Be³⁺ in a harmonic well and in an electric field of 0.15, m = 2: a short moment bootstrap, with its complete proof

An electron moves at distance r from a nucleus of charge 4 fixed at the origin. A harmonic trap centred on the origin has frequency 0.15 along z and 0 across. An electric field of 0.15 is parallel to z. E is the lowest level with angular momentum 2 about the z axis. In atomic units
  H = −∇²/2 + V, with V = −4/r + 3z/20 + 9z²/800.
A large variational calculation gives a computed E, which guides the searches but is not used in the proofs. The task is to bound E from both sides without a basis set, by a proof that can be checked by hand.

The configurations are |z| ≤ r. The lowest state is unique and has no nodes beyond those that its symmetry forces, so it is χ times a function of r and z, where χ = (x + iy)². As ∇²χ = 0, ∇²(χf) = χΔf, where Δf = ∇²f + 2∇χ·∇f/χ. Then
  |∇r|² = 1, |∇z|² = 1, ∇r·∇z = z/r, Δr = 6/r, Δz = 0.

Let ψ be the lowest state, ⟨X⟩ the mean of X with weight |ψ|², and g = ∇ ln(ψ/χ). For any function f, ⟨f(H − E)⟩ = 0, which after integrating by parts reads
  ⟨f|g|²/2 + f(V − E) − Δf/4⟩ = 0.
For any vector field Y, integrating by parts gives
  ⟨Y·g + div Y/2⟩ = 0,
where div includes the weight |χ|², so that div(h∇v) = ∇h·∇v + hΔv. Here Y and ∇f must stay bounded near the charges, have no jumps, and grow at most like a power, so that no boundary term is left. The bootstrap keeps a few of these identities, forgets that they come from a wave function, and allows any probability distribution of the configuration and of g that satisfies them. The bound is the lowest energy of any allowed distribution. An identity that this distribution already satisfies can't improve it alone. One that it violates may not either, if other distributions tie with it. To prove a bound, add the identities with multipliers, so that f and Y become sums, and κ multiplies the virial theorem, ⟨|g|²/2 − V′/2⟩ = 0, where V′ is the derivative of V with respect to a dilation, which multiplies each term by its degree in length. Completing the square in g gives
  ⟨f(V − E) − κV′/2 − Δf/4 + div Y/2 − |Y|²/(2(f + κ))⟩ ≤ 0, provided that f ≥ 0 and f + κ ≥ 0.
So if the function in these brackets is nowhere negative with E₀ in place of E, then (E − E₀)⟨f⟩ ≥ 0, and E ≥ E₀. “Proved” means that this was verified rigorously for all configurations by Bernstein subdivision. Proved bounds are rounded outwards. Limits are for ε → 0⁺, and a vanishing probability can still add to a mean that is large there. The distributions are rounded, so they meet even the kept identities only to within about 3% of their terms.

Each round scans a list of 18 simple identities for single additions, taking each f with its matching Y. It also looks for groups, by adding all the identities up to some degree and, if they gain, dropping the least useful in turn. It sets aside additions that gain too little, are numerically doubtful, or would bring more than 6 new identities or 10 in all. Of the rest it keeps the one with the largest estimate of ln(old gap/new gap)/(n + 1), even if another has a better bound. Here n is the number of identities added, and the gap is to the computed E. Any other additions shown are picked afterwards, and only if their bounds are worse and don't nearly tie. The tests on the distributions also come afterwards, and play no part in the choice.

Start with (1) and (2):
  (1) f = 1: ⟨|g|²⟩/2 − 4⟨1/r⟩ + 3⟨z⟩/20 + 9⟨z²⟩/800 − E = 0.
  (2) Y = ∇r: ⟨∇r·g⟩ + 3⟨1/r⟩ = 0.
With f = 1 and Y = 1.34∇r, E ≥ −1.4 is proved.
The allowed distribution with the lowest energy is about this one (computed), which no wave function has:
  probability 1 at r = 6.7, z = −6.7 (along −z), with g = −1.34∇r
  probability 0.29ε at r = ε, z = 0 (at the origin, at 90° to +z), with g = −1.34∇r

Round 1. Some of the candidate identities, tested on this distribution with E = −1.4:
  (3) Y = z∇z: ⟨z∇z·g⟩ + 1/2 = 0.
    Here the left side is −8.98 + 0.50 ≈ −8.48.
  (4) Y = ∇z: ⟨∇z·g⟩ = 0.
    Here the left side is 1.34.
  (5) Y = z∇r: ⟨z∇r·g⟩ + 7⟨z/r⟩/2 = 0.
    Here the left side is 8.98 − 3.50 ≈ 5.48.
  (6) The virial theorem, from ⟨[H, G]⟩ = 0 for the generator G of dilations: ⟨|g|²⟩/2 − 2⟨1/r⟩ − 3⟨z⟩/40 − 9⟨z²⟩/800 = 0.
    Here the left side is 0.898 − 0.879 + 0.503 − 0.505 ≈ 0.017.
Adding identities to those kept so far would give (computed):
  (3): no gain (meaning under about 1% of what is left to gain)
  (3), (4) and (5): E ≥ −0.95
  (6): no gain
Keep (3), (4) and (5). Leaving one of them out would give, for example (computed):
  (3) and (4) alone: E ≥ −1.37
  (4) and (5) alone: E ≥ −0.97
With none left out, the optimum is near f = 1 and Y = (1.33 + 0.113z)∇r + (0.301 − 0.0244z)∇z. To more digits, its bound is −0.949.
The search goes on, and adds identities in one more round. A short proof is then sought for each round in turn, from the last back, and this is the latest round that gives one. The best bound proved along the way, by Bernstein subdivision, is E ≥ −0.9417, with f = 1 + 0.0074z² and Y = (1.3337 + 0.114z + 0.013z²)∇r + (0.2998 − 0.007z)∇z.

No short proof is found for E₀ = −0.95 or −0.954, so settle for E₀ = −0.96. Try larger and larger scales for the multipliers, rounding them to whole numbers one at a time and optimizing the rest again. The shortest proof found has f = 80 and Y = (107 + 9z)∇r + (24 − 2z)∇z. Then
  Δf = 0
  div Y = 642/r − 2 + 63z/r
  |Y|² = (107 + 9z)² + (24 − 2z)² + 2z(107 + 9z)(24 − 2z)/r
  U = f(V − E₀) − Δf/4 + div Y/2 = 1/r + 75.8 + 31.5z/r + 12z + 0.9z²
No term of f is negative, so it remains to show that 2fU ≥ |Y|². Multiply by D = 5r, which is positive:
  2DU = 10 + 758r + 315z + 120rz + 9rz²
  D|Y|² = 60125r + 25680z + 9150rz + 20z² + 425rz² − 180z³
  N = D(2fU − |Y|²) = 800 + 515r − 480z + 450rz − 20z² + 295rz² + 180z³
First put r = v + w and z = v, with v ≥ 0 and w ≥ 0. Then
  N = 800 + 35v + 515w + 430v² + 450vw + 475v³ + 295v²w
For the remaining configurations put r = v + w and z = −v, with v ≥ 0 and w ≥ 0. Then
  N = 800 + 995v + 515w − 470v² − 450vw + 115v³ + 295v²w = 30w(4 − 3v)² + 100v(3 − v)² + 800 + 95v + 35w + 130v² + 270vw + 15v³ + 25v²w
In the final forms, every term is a product of squares and of factors that are nonnegative in the allowed ranges, so N ≥ 0 everywhere, and E ≥ −0.96.

For an upper bound, try ψ = χP exp(−S), with S = αr and P a polynomial. With the parameters optimized (computed), a constant polynomial gives −0.8764. Add up to three more terms, one at a time, for as long as each closes at least 5% of the gap to the computed E and leaves the working short.
For the first of them, eight candidates are tried. The best, and a few of those that do clearly worse, would give:
  rz: −0.9230
  r³: −0.8765
  z: −0.9272
Keep z.
The other seven are tried for the next term, and are listed in the same way:
  r²: −0.9272
  r: −0.9276
  z²: −0.9313
  rz: −0.9278
Keep z².
The other six are tried for the next term, and are listed in the same way:
  r²: −0.9326
  r: −0.9345
  rz: −0.9341
  r²z: −0.9339
  r³: −0.9317
Keep r.

Take S = 8r/7 and P = 48 − 12z + 2z² − 5r. By the variational principle E ≤ ⟨WP² + |∇P|²/2⟩/⟨P²⟩, where ⟨X⟩ is now the mean of X with weight |χ|² exp(−2S). Here
  W = V + ΔS/2 − |∇S|²/2 = −4/(7r) − 32/49 + 3z/20 + 9z²/800
  P² = 2304 − 480r − 1152z + 25r² + 120rz + 336z² − 20rz² − 48z³ + 4z⁴
  |∇P|²/2 = 169/2 + 60z/r − 20z²/r − 48z + 8z²
Averaged over directions with weight |χ|², z → 0, z² → r²/7, z³ → 0, z⁴ → r⁴/21, z⁵ → 0 and z⁶ → 5r⁶/231. The radial integral has the weight r⁶, with r from 0 to ∞. Every integrand is then a polynomial times an exponential, and ∫rⁿ exp(−kr) = n!/kⁿ⁺¹.
With the exact means, ⟨P²⟩ ≈ 1531.1 and ⟨WP² + |∇P|²/2⟩ ≈ −1430.6, which proves E ≤ −0.9343.

Together, −0.96 ≤ E ≤ −0.9343, a window of 0.0257.